A one-dimensional cluster A₃B with contact forces

The real line holds three bosons A of mass 1 and one particle B of mass 1. H = Σpᵢ²/2mᵢ + Σgᵢⱼδ(xᵢ − xⱼ) over six pairs (ħ = 1), where g(AA) = −1 and g(AB) = −4. Is A₃B stable, and where is the bottom E of its spectrum?

Decimal bounds, including those on the margin of stability, are rounded outwards (lower ones down, upper ones up). Percentages come from the printed bounds.

A pair of reduced mass μ has the cusp exp(−κ|x|), with κ = −μg: κ(AA) = 1 × 1/2 = 1/2 and κ(AB) = 4 × 1/2 = 2. So A₂ is bound at −½ × 1/2 × 1 = −1/4 and AB is bound at −½ × 2 × 4 = −4.

Hall–Post: the internal kinetic energy is the sum of the pairs' relative ones with weights (mᵢ + mⱼ)/4, and each weight divides that pair's energy. That gives E ≥ −3 × (1/4)/(1/2) − 3 × 4/(1/2) = −51/2 = −25.5000.

Barta: E is at least the least Hψ/ψ of any positive ψ. The product ψ of the six cusps cancels every δ, and decays in each gap at the rate a = Σκ of the pairs spanning it. With vᵢ = −∂ᵢ ln ψ/mᵢ, the two orderings up to reflection have
ordering | a | v | Hψ/ψ = −Σ½mv² | probability
AAAB | 3, 5, 6 | −3, −2, −1, 6 | −9/2 − 2 − 1/2 − 18 = −25 | 1/3
AABA | 3, 5, 3 | −3, −2, 2, 3 | −9/2 − 2 − 2 − 9/2 = −13 | 2/3
The least value, in AAAB, proves E ≥ −25. The probabilities go as 1/Πa, and averaging gives E ≤ −17.

The v need not be a gradient. Squaring ∂ᵢ + mᵢvᵢ proves E ≥ −max Σ½mv² whenever the separation speeds of two neighbours, before and after their exchange, add up to at least −2g: 2 for AA and 8 for AB. The optimum rounds to this, with v reversed and negated in mirror images.
ordering | v | Σ½mv²
AAAB | −2.67, −1.67, −0.67, 5 | 17.68335
AABA | −3.33, −2.33, 1.67, 4 | 17.65335
In AABA, for instance, AA has 2 × 1 = 2, AB has 4 + 4 = 8 with ABAA and BA has 2.33 + 5.67 = 8 with AAAB. Hence E ≥ −17.68335.

For an upper bound, let the rate in a gap depend freely on the two groups that it separates: a = 3.3 for A–A₂B, 5.4 for B–A₃ and 5.2 for A₂–AB.
ordering | probability | v | Σ½mv² | contacts Σga
AAAB | 0.3793 | −3.3, −1.9, −0.2, 5.4 | 21.85 | −3.3 − 5.2 − 21.6 = −30.1
AABA | 0.6207 | −3.3, −1.9, 1.9, 3.3 | 14.50 | −3.3 − 20.8 − 13.2 = −37.3
The unrounded entries give E ≤ −17.2810, and sums of 3, 8 and 24 such functions, with identical particles told apart and then symmetrized, give −17.3762, −17.4088 and −17.4182 (1.0 s).

Against E ≤ −17.4182, relative gaps are 46% for Hall–Post, 44% for Barta and 1.4% for the unrounded v, whose bound is −17.6667 (5 ms). Uncertified, the optimum's multipliers (and the trial state) give probability 0.556 (0.597) to AABA and 0.444 (0.403) to AAAB, while ⟨δ⟩ is 1.65 (1.73) for AA and 2.53 (2.47) for AB.

The same bound on the fragments gives thresholds of at least −9.8386 for A + A₂B, −17/4 for A₂ + AB and −1 for B + A₃. So A₃B is stable, by at least 7.5796, or about 44% of |E|.